Weighted clusters for the spin-1/2 Heisenberg model in a field on a five-coordinated tetragonal net, J = (1, 1, 0.6), h = 3

Spins 1/2 sit on an infinite five-coordinated tetragonal net. Its 3D cell has eight sites (A1 to A8), and A3(0,1,0) is A3 shifted by (0,1,0) cells. Each cell's 20 bonds form three symmetry classes:
class 1, J₁ = 1: A1–A3, A1–A3(0,1,0), A2–A5(0,1,−1), A2–A5(−1,1,−1), A4–A6, A4–A6(0,1,0), A7–A8(0,1,−1), A7–A8(−1,1,−1) (making chains)
class 2, J₂ = 1: A1–A6(1,0,0), A2–A8(0,2,−1), A3–A4(1,−1,0), A5–A7(1,0,1) (making dimers)
class 3, J₃ = 0.6: A1–A2, A1–A7, A2–A4, A3–A5, A3–A8, A4–A7, A5–A6, A6–A8 (making squares)
H = Σ J Sᵢ·Sⱼ − h Σ Sᶻᵢ counts each bond once, with h = 3 and ħ = 1. Bound the ground-state energy per site, e.

Bounds are rounded outwards (lower ones down, upper ones up), and a tiny safety margin can shift even round values. Unless stated otherwise, gaps and percentages come from the printed numbers.

Let c₁, c₂, c₃ be the means of ⟨S·S⟩ over each class and m that of ⟨Sᶻ⟩ over the sites. Then e = c₁ + 0.5 c₂ + 0.6 c₃ − 3m. Let each bond take the field (5/7)|J| from each end. One bond splits by its total Sᶻ, with levels −0.75, 0.25, −13/28, 27/28 in classes 1 and 2; −0.45, 0.15, −39/140, 81/140 in class 3. Term by term, e ≥ −(3/2) × 0.75 − 0.45 = −1.5750.

Any state bounds e from above. These repeat a unit along the given cell vectors, perhaps with commuting or disjoint gates on top, so that interval arithmetic can evaluate them on the infinite lattice.
optimized unit | repeated by | e ≤
eight unentangled spins | (1,0,0) (0,1,0) (0,0,1) | −1.0607
eight spins with 20 commuting gates exp(−iθSᶻSᶻ), one a bond, in local axes | (1,0,0) (0,1,0) (0,0,1) | −1.0902
one 16-site cluster | (1,1,0) (1,−1,0) (0,1,−1) | −1.0858
two 12-site clusters joined by four 4-site, two 3-site and one 2-site gate | (1,1,−1) (1,0,1) (1,−1,0) | −1.0931

For Anderson's cluster bound, spread one cell's total couplings, 8 for c₁, 4 for c₂, 4.8 for c₃ and −24 for m, over the matching terms in a cluster, to make an operator W. Averaged over its symmetry copies, ⟨W⟩ = 8e in the ground state, so e ≥ λ/8 for its lowest eigenvalue λ. The weights can be tuned, and other terms added with weights that cancel over equivalent places, since neither changes that average. These are six of 50 clusters tried with tuned weights, each the best trade-off of bound and simplicity in its size range, except V, picked as a weaker contrast:
I, a class-1 bond with four of its eight neighbours: A1, A3, A6(1,0,0), A4(1,−1,0), A5, A7
II, a class-1 bond with six of its eight neighbours: A1, A3, A6(1,0,0), A4(1,−1,0), A5, A7, A8, A1(0,−1,0)
III, a class-2 bond with its eight neighbours: A1, A6(1,0,0), A3, A4(1,0,0), A3(0,1,0), A4(1,−1,0), A7, A5(1,0,0), A2, A8(1,0,0)
IV, a square with eight of its twelve neighbours: A1, A3, A4(1,−1,0), A6(1,0,0), A1(0,−1,0), A4(1,0,0), A3(0,1,0), A6(1,−1,0), A5, A8(1,0,0), A8, A5(1,0,0)
V, a class-3 square with eight of its twelve neighbours: A1, A2, A4, A7, A6, A3(0,1,0), A8(0,1,−1), A5(−1,1,−1), A6(1,0,0), A3(−1,1,0), A5(−1,0,−1), A8(0,2,−1)
VI, a square with eight of its twelve neighbours and two further sites: A1, A3, A4(1,−1,0), A6(1,0,0), A1(0,−1,0), A4(1,0,0), A3(0,1,0), A6(1,−1,0), A5, A8(1,0,0), A8, A5(1,0,0), A6, A3(1,0,0)

The table has certified lower bounds on e, with the number of free weights in brackets. The gap is from a row's best bound to the best trial state's energy, relative to that energy's magnitude, 1.0931.
cluster | sites | bonds by class | equal weights | tuned weights | added pair terms | added three-site terms | gap | seconds
I | 6 | 2+2+2 | −1.3526 | −1.1921 (8) | −1.1914 (14) | −1.1914 (22) | 9.0% | 0.2
II | 8 | 3+2+3 | −1.4679 | −1.1571 (12) | −1.1500 (30) | −1.1495 (58) | 5.2% | 0.6
III | 10 | 4+3+4 | −1.4796 | −1.1468 (7) | −1.1463 (13) | −1.1463 (21) | 4.9% | 0.6
IV | 12 | 6+4+4 | −1.4092 | −1.1392 (9) | −1.1329 (27) | −1.1326 (71) | 3.6% | 7
V | 12 | 4+4+4 | −1.4190 | −1.1722 (2) | none free | none free | 7.2% | 0.8
VI | 14 | 6+4+8 | −1.3427 | −1.1372 (12) | −1.1286 (40) | not run | 3.2% | 15
On VI, tuned weights close 82% of the gap from −1.3427 and added pair terms 3.4%. The 10 sites of III beat the 12 of V by 0.0259.

Number the sites of IV from 1 to 12. Each row's terms share its weight evenly.
for | terms | equal weight | mean in a ground state of that W | tuned weight
c₁ | 1–2, 3–4 | 8/3 | −0.378 | 4.14
c₁ | 1–7, 3–8 | 8/3 | 0.153 | 1.76
c₁ | 2–5, 4–6 | 8/3 | −0.384 | 2.1
c₂ | 1–4, 2–3 | 2 | −0.302 | 3.65
c₂ | 5–8, 6–7 | 2 | 0.179 | 0.35
c₃ | 2–9, 4–10 | 2.4 | −0.292 | 2.4
c₃ | 2–11, 4–12 | 2.4 | −0.292 | 2.4
m | 1, 3 | −4 | 0.400 | −6.78
m | 2, 4 | −4 | −0.257 | −11.22
m | 5, 6 | −4 | 0.433 | −1.53
m | 7, 8 | −4 | 0.483 | −1.41
m | 9, 10 | −4 | 0.470 | −1.53
m | 11, 12 | −4 | 0.470 | −1.53
Equal weights let m be −0.257 on site 2 but 0.483 on the equivalent site 7. Tuning gives these two terms the weights −5.6 and −0.71, and both means become 0.288 in a mixture of the tuned W's lowest states. For total Sᶻ = 2, 3, 4, 5, 6, W's lowest levels are −8.9556, −9.1127, −9.1131, −8.8056, −7.8000, and no other sector goes below the least of them. With these rounded weights, interval Cholesky factorization proves W ≥ −9.1132, so e ≥ −1.1392.

That optimum still tells apart operators that the lattice makes equivalent. Added terms equalize the sets (a), (b) and (c) in turn, each the best of up to four tried, using three of the 18 further free weights.
set | added terms | mean just before its turn | weight
(a) | SˣSˣ + SʸSʸ on 1–6, 3–5 | 0.163 | 1.95
(a) | SˣSˣ + SʸSʸ on 2–4 | 0.134 | −1.95
(b) | Sᶻ₁Sᶻ₆, Sᶻ₃Sᶻ₅ | 0.088 | 1.21
(b) | Sᶻ₂Sᶻ₄ | 0.075 | −1.21
(c) | SˣSˣ + SʸSʸ on 2–10, 4–9 | −0.138 | 0.51
(c) | SˣSˣ + SʸSʸ on 7–9, 8–10 | −0.159 | −0.51
The 13 earlier weights are now 3.34, 1.72, 2.94, 3.37, 0.63, 2.35, 2.45, −5.85, −11.53, −2.2, −1.47, −1.43, −1.52. With this rounding, W ≥ −9.0805, so e ≥ −1.1351, a gain of 0.0041. With unrounded weights, the three steps bring 58%, 26% and 16% of the gain. The table's −1.1329 comes from a separate certificate, with all 27 free weights tuned to seven decimals.

The best lower bound is the table's entry for VI with added pair terms, whose certificate isn't printed. So −1.1286 ≤ e ≤ −1.0931, which is 0.0324 to 0.0679 below the unentangled state's −1.0607. Diagonalizing 16 sites with periods (1,1,0) (1,−1,0) (0,1,−1) gives an uncertified −1.1178.
uncertified mean | optimum of cluster VI | best trial state | difference × coefficient in e
c₁ | −0.1311 | −0.0806 | 0.0505
c₂ | −0.1233 | −0.0844 | 0.0195
c₃ | −0.1214 | −0.0429 | 0.0471
m | 0.2877 | 0.3149 | −0.0816
The last column adds up to 0.0355, which is cluster VI's gap.

Retuning cluster IV, without added terms, at other values of h gives these bounds, beside its uncertified means:
h | e ≥ | c₁ | c₂ | c₃ | m
0 | −0.7288 | −0.37 | −0.35 | −0.31 | 0.00
1 | −0.7719 | −0.34 | −0.33 | −0.30 | 0.08
2 | −0.9055 | −0.27 | −0.25 | −0.26 | 0.18
4 | −1.4917 | 0.08 | 0.08 | 0.08 | 0.42
5 | −1.9751 | 0.25 | 0.25 | 0.25 | 0.50
7 | −2.9751 | 0.25 | 0.25 | 0.25 | 0.50
Used as a trial state at another h, the original ground state has energy e + (−m)(h − 3), which can't be below that row's bound. Since e ≤ −1.0931, h = 4 gives m ≤ (−1.4917 + 1.0931)/(−1) ≤ 0.399 and h = 2 gives m ≥ (−0.9055 + 1.0931)/1 ≥ 0.187.